Temple's bound for H₈⁷⁺ as a bicapped trigonal antiprism

Nuclei 1–3 (charge 1) are at height z = 0.72, 0.72 from the z axis, at azimuths 0°, 120° and 240°; nuclei 4–6 (charge 1) are at height z = −0.72, 0.72 from the z axis, at azimuths 60°, 180° and 300°; nucleus 7 (charge 1) is at (0,0,2.16); nucleus 8 (charge 1) is at (0,0,−2.16). They are held fixed. An electron in ℝ³, at distances r₁, …, r₈ from them, has H = −½Δ − 1/r₁ − … − 1/r₈ in atomic units. We enclose its ground energy E from a trial function's mean ⟨H⟩ and variance σ².

Bounds are rounded outwards (lower ones down, upper ones up), and gaps come from the printed numbers. Each basis's ⟨H⟩ and Eckart's numerator are rounded up, and ρ and Eckart's denominator down.

The point group D₃d makes the sites within {1–6} and {7,8} equivalent. The distances, which the sums use unrounded, are
site | to 1 | to 2 | to 3 | to 4 | to 5 | to 6 | to 7 | to 8 | others' charge/distance, summed | ⟨H⟩ in its 1s orbital
1 | 0 | 1.25 | 1.25 | 1.61 | 2.04 | 1.61 | 1.61 | 2.97 | 4.30 | −4.27
7 | 1.61 | 1.61 | 1.61 | 2.97 | 2.97 | 2.97 | 0 | 4.32 | 3.11 | −3.40

The ground state has no node, so the group leaves it unchanged, and all trial functions below are invariant too. If ρ is at most the next level of that symmetry, then ⟨(H−E)(H−ρ)⟩ ≥ 0, so E ≥ ⟨H⟩ − σ²/(ρ − ⟨H⟩) once ⟨H⟩ < ρ. Birman–Schwinger with N Sturmian shells on each of the 8 sites and a bounded tail certifies these floors under the first three such levels:
N | lowest | second | third | time
2 | −6.35 | −5.57 | −4.48 | 20 ms
4 | −5.45 | −3.64 | −2.81 | 10 ms
6 | −5.39 | −3.42 | −2.72 | 20 ms
8 | −5.38 | −3.39 | −2.71 | 60 ms
12 | −5.37 | −3.38 | −2.71 | 0.3 s
17 | −5.367 | −3.370 | −2.706 | 2.8 s
So take ρ = −3.37.

As a first trial function u, add up
10e^(−rᵢ²) + 5e^(−6rᵢ²) for i = 1–6;
e^(−rᵢ²) + 2e^(−6rᵢ²) for i = 7,8.
With T = −½Δ and V = T − H, normalized u has ⟨T⟩ = 0.92, ⟨V⟩ = 6.20, ‖Tu‖² = 2.324, 2⟨Tu,Vu⟩ = 14.513 and ⟨V²⟩ = 40.954. So ⟨H⟩ is in [−5.28, −5.27] and σ² = ‖Hu‖² − ⟨H⟩² ≈ 2.324 − 14.513 + 40.954 − 27.878, from unrounded integrals, is at most 0.888, which gives E ≥ −5.28 − 0.888/1.9 ≥ −5.75.

Now give each site Gaussians with exponents 0.05×2.5ʲ, j = 0–31 for s, 1–10 for p, 1–6 for d and 2–4 for f, and keep their combinations of that symmetry; the interval integrals take 11 s. Temple uses the Ritz vector, and Lehmann's bound is Temple's maximized over the basis, which grows in j or in angular momentum, whichever gives the smaller σ². The split is the percentage of σ² within 0.08 of a site, from 0.08 to 0.8, and beyond 0.8 (uncertified).
basis | size | ⟨H⟩ | σ² ≤ | split | Temple | Lehmann | its gap/(−E)
s, j≤3 | 8 | −5.241 | 1.31 | 31/51/18 | −5.95 | −5.86 | 12%
s, j≤6 | 14 | −5.288 | 0.773 | 49/33/18 | −5.70 | −5.63 | 6.4%
s, j≤10 | 22 | −5.290 | 0.417 | 19/47/34 | −5.51 | −5.47 | 3.4%
sp, j≤10 | 52 | −5.3620 | 0.118 | 66/24/10 | −5.422 | −5.411 | 0.91%
sp, j≤15 | 62 | −5.3620 | 0.0503 | 21/54/25 | −5.388 | −5.376 | 0.26%
spd, j≤15 | 86 | −5.36578 | 0.00873 | 93/3/4 | −5.3702 | −5.3701 | 0.081%
spd, j≤20 | 96 | −5.365781 | 0.00144 | 58/19/23 | −5.36651 | −5.36643 | 0.012%
spd, j≤25 | 106 | −5.365781 | 0.000699 | 13/40/47 | −5.36614 | −5.36606 | 0.0052%
spdf, j≤25 | 124 | −5.3658193 | 0.000116 | 76/14/10 | −5.365878 | −5.365875 | 0.0010%
spdf, j≤31 | 136 | −5.3658193 | 3.71×10⁻⁵ | 23/46/31 | −5.365838 | −5.365837 | 0.00033%
In the last row Temple's bound is 3.71×10⁻⁵/2.00 ≈ 1.9×10⁻⁵ under ⟨H⟩, and beats the Sturmian floor −5.367.

Raising the top exponent from 46566 to 4.5×10⁶ divides σ² by 6.1 and lifts Temple's bound by 0.0037, while the unrounded ⟨H⟩ moves by 6×10⁻⁹. A missing cusp costs variance in proportion to (charge × ψ)² at the site. The best ψ has |ψ| = 0.40 at {1–6} and |ψ| = 0.078 at {7,8}, which, counting every site, predicts shares of 99% and 1%; within 0.08 of the sites, the row spd, j≤15 has 99% and 1%. In the row sp, j≤15, Lehmann's vector cuts Temple's error, measured from −5.3658193, 2.2-fold although only 90% of it is the wanted state; 10% is the last row's second Ritz state, at −3.37.

Leaving out some of the 136 functions moves the two unrounded bounds as follows:
left out | ⟨H⟩ rises by | Lehmann falls by
j>10 | 6.2×10⁻⁶ | 0.038
exponents up to 0.125 | 1.9×10⁻⁷ | 9.1×10⁻⁷
p | 0.0016 | 0.0096
d | 0.00081 | 0.0018
f | 3.8×10⁻⁵ | 0.00018
those on {1–6} | 0.17 | 0.39
those on {7,8} | 0.00052 | 0.00031

The second level's floor from N = 2, −5.57, is under E itself and can't serve as ρ. With ρ = −3.64 from N = 4, Temple's last gap would be 2.1×10⁻⁵ in place of 1.9×10⁻⁵. Ignoring symmetry, ρ couldn't exceed the first excited level, about −4.463 (uncertified), which would widen the gap at least 2.2-fold. Lehmann's method with two levels under ρ = −2.71 gives E ≥ −5.365832. Its floor for the second level of this symmetry, with the second Ritz value, puts that level in [−3.368159, −3.368074], which is [1.997660, 1.997758] above E. By Eckart's inequality, at most (⟨H⟩ − E)/(ρ − E) ≤ 1.3×10⁻⁵/1.99 ≤ 6.6×10⁻⁶ of the last Ritz vector's squared norm lies outside the true state. Altogether −5.365832 ≤ E ≤ −5.3658193.